One electron in BHe₃¹⁰⁺, with neighbouring nuclei 0.8 bohr apart

Nuclei of charges 5, 2, 2 and 2 are fixed with the last three 0.8 bohr from the first, along x, −x and y. In atomic units and in the continuum, an electron has h = −∇²/2 − Σ Zₖ/rₖ. Bound its lowest level E.

Final and intermediate bounds are rounded outwards (lower ones down, upper ones up), with their coefficients rounded in the safe direction and distances between nuclei down. Gaps come from the printed bounds.

1. The united atom. With kinetic shares 5/11, 2/11, 2/11, 2/11, h is an average of atoms of charge 11, so E ≥ −11²/2 = −60.5.

2. One function on each nucleus. With K = (κ² − ∇²)/2, each 1/rₖ is K/κ on e^(−κrₖ) and at most K/(2κ) on its K-orthogonal complement (Coulomb Sturmians). In K's inner product their normalized overlap is S = (1 + κd)e^(−κd) at distance d. So h's nth level is at least −κ²/2 if Σ Zₖ + λₙ ≤ 2κ, where λₙ is the nth largest eigenvalue of SₖₗZₗ.
At κ = 8.03, S is at most 0.0121 (d = 0.8), 0.0012 (d = 0.8√2) and 0.0001 (d = 1.6), and λ₁ is at most the largest row sum with the weights 1, 0.02, 0.02, 0.02:
nucleus 1: 5 + 0.12·0.0121 ≤ 5.002
nuclei 2 and 3: 2 + (5·0.0121 + 0.04·0.0012 + 0.04·0.0001)/0.02 ≤ 5.028
nucleus 4: 2 + (5·0.0121 + 0.08·0.0012)/0.02 ≤ 5.030
As 11 + 5.030 ≤ 2·8.03, E ≥ −8.03²/2 ≥ −32.25.

3. A ball around each nucleus. For any vector field F, −∇² ≥ div F − F². Take F outward, of size Z(1 − x²) with x = r/a, in disjoint balls of radius a, and zero outside. In a ball that leaves the potential −W, with W ≤ Z²(1 − x²)²/2 + 2Zx/a + Σ Zₖ/(dₖ − ax), summed over the other nuclei at distances dₖ. That sum is convex, so it lies below its chord. The resulting quartic is convex for x ≥ 0.6, and below that x² − x⁴/2 ≥ 0.82x². Outside the balls the attraction is harmonic, so it peaks on a surface, where it's below W. Hence E ≥ −max W.
Nucleus 1, a = 0.44: the chord runs from 6/0.8 = 7.5 to 6/0.36 ≤ 16.67, so
W ≤ 20 + 31.90x − 25x² + 25x⁴/2 ≤ max(20 + 0.6·31.90 − 0.36·20.5, 39.4) = 39.4.
Nuclei 2 and 3, a = 0.36: the chord runs from 5/0.8 + 2/1.131 + 2/1.6 ≤ 9.269 to 5/0.44 + 2/0.771 + 2/1.24 ≤ 15.58, so
W ≤ 11.269 + 17.43x − 4x² + 2x⁴ ≤ max(11.269 + 0.6·17.43 − 0.36·3.28, 26.699) ≤ 26.70.
Nucleus 4, a = 0.36: the chord runs from 5/0.8 + 4/1.131 ≤ 9.787 to 5/0.44 + 4/0.771 ≤ 16.56, so
W ≤ 11.787 + 17.89x − 4x² + 2x⁴ ≤ max(11.787 + 0.6·17.89 − 0.36·3.28, 27.677) ≤ 27.68.
So E ≥ −39.4.

4. A trial state. Put e^(−s) at nucleus 1, with s = 5r. Its kinetic energy is (1/2)·5², and its potential is 5·v(s), with v = 1/s − (1/s + 1)e^(−2s).
Charge 5 at the centre: v = 1.
Charge 6 at distance 0.8: s = 4 and v ≥ 0.24958.
So E ≤ (1/2)·5² − 5·(5 + 6·0.24958) ≤ −19.98.

Result: −32.25 ≤ E ≤ −19.98. Relative to the trial state's total binding, 19.98, the gaps are 203% (united atom), 61.4% (Sturmians) and 97.2% (balls). The nuclei repel by 30/0.8 + 8/(0.8√2) + 4/1.6 ≥ 47.07, so the total is at least 14.82, above the −25/2 of separated nuclei.

Second case. Nuclei of charges 5, 2, 2 and 2 are fixed with the last three 1.65 bohr from the first, along x, −x and y.

1. The united atom. As in the last case.

2. A ball around each nucleus.
Nucleus 1, a = 0.9075: the chord runs from 6/1.65 ≤ 3.637 to 6/0.7425 ≤ 8.081, so
W ≤ 16.137 + 15.47x − 25x² + 25x⁴/2 ≤ max(16.137 + 15.47²/(4·20.5), 19.107) ≤ 19.11.
Nuclei 2 and 3, a = 0.7425: the chord runs from 5/1.65 + 2/2.333 + 2/3.3 ≤ 4.494 to 5/0.9075 + 2/1.5905 + 2/2.5575 ≤ 7.550, so
W ≤ 6.494 + 8.444x − 4x² + 2x⁴ ≤ max(6.494 + 0.6·8.444 − 0.36·3.28, 12.938) ≤ 12.94.
Nucleus 4, a = 0.7425: the chord runs from 5/1.65 + 4/2.333 ≤ 4.745 to 5/0.9075 + 4/1.5905 ≤ 8.025, so
W ≤ 6.745 + 8.668x − 4x² + 2x⁴ ≤ max(6.745 + 0.6·8.668 − 0.36·3.28, 13.413) ≤ 13.42.
So E ≥ −19.11.

3. A trial state. Put e^(−s) at nucleus 1, with s = 5r. Its kinetic energy is (1/2)·5², and its potential is 5·v(s), with v = 1/s − (1/s + 1)e^(−2s).
Charge 5 at the centre: v = 1.
Charge 6 at distance 1.65: s = 8.25 and v ≥ 0.12121.
So E ≤ (1/2)·5² − 5·(5 + 6·0.12121) ≤ −16.13.

Result: −19.11 ≤ E ≤ −16.13. Relative to the trial state's total binding, 16.13, the gaps are 275% (united atom) and 18.5% (balls). The nuclei repel by 30/1.65 + 8/(1.65√2) + 4/3.3 ≥ 22.82, so the total is at least 3.71, above the −25/2 of separated nuclei.

Third case. Nuclei of charges 5, 2, 2 and 2 are fixed with the last three 3 bohr from the first, along x, −x and y.

1. The united atom. As in the last case.

2. A ball around each nucleus.
Nucleus 1, a = 1.65: the chord runs from 6/3 = 2 to 6/1.35 ≤ 4.445, so
W ≤ 14.5 + 8.506x − 25x² + 25x⁴/2 ≤ max(14.5 + 8.506²/(4·20.5), 10.506) ≤ 15.39.
Nuclei 2 and 3, a = 1.35: the chord runs from 5/3 + 2/4.242 + 2/6 ≤ 2.472 to 5/1.65 + 2/2.892 + 2/4.65 ≤ 4.152, so
W ≤ 4.472 + 4.643x − 4x² + 2x⁴ ≤ max(4.472 + 0.6·4.643 − 0.36·3.28, 7.115) ≤ 7.12.
Nucleus 4, a = 1.35: the chord runs from 5/3 + 4/4.242 ≤ 2.610 to 5/1.65 + 4/2.892 ≤ 4.414, so
W ≤ 4.61 + 4.767x − 4x² + 2x⁴ ≤ max(4.61 + 0.6·4.767 − 0.36·3.28, 7.377) ≤ 7.38.
So E ≥ −15.39.

3. A trial state. Put e^(−s) at nucleus 1, with s = 5r. Its kinetic energy is (1/2)·5², and its potential is 5·v(s), with v = 1/s − (1/s + 1)e^(−2s).
Charge 5 at the centre: v = 1.
Charge 6 at distance 3: s = 15 and v ≥ 0.066666.
So E ≤ (1/2)·5² − 5·(5 + 6·0.066666) ≤ −14.49.

Result: −15.39 ≤ E ≤ −14.49. Relative to the trial state's total binding, 14.49, the gaps are 318% (united atom) and 6.2% (balls). The nuclei repel by 30/3 + 8/(3√2) + 4/6 ≥ 12.55, so the total is at least −2.84, above the −25/2 of separated nuclei.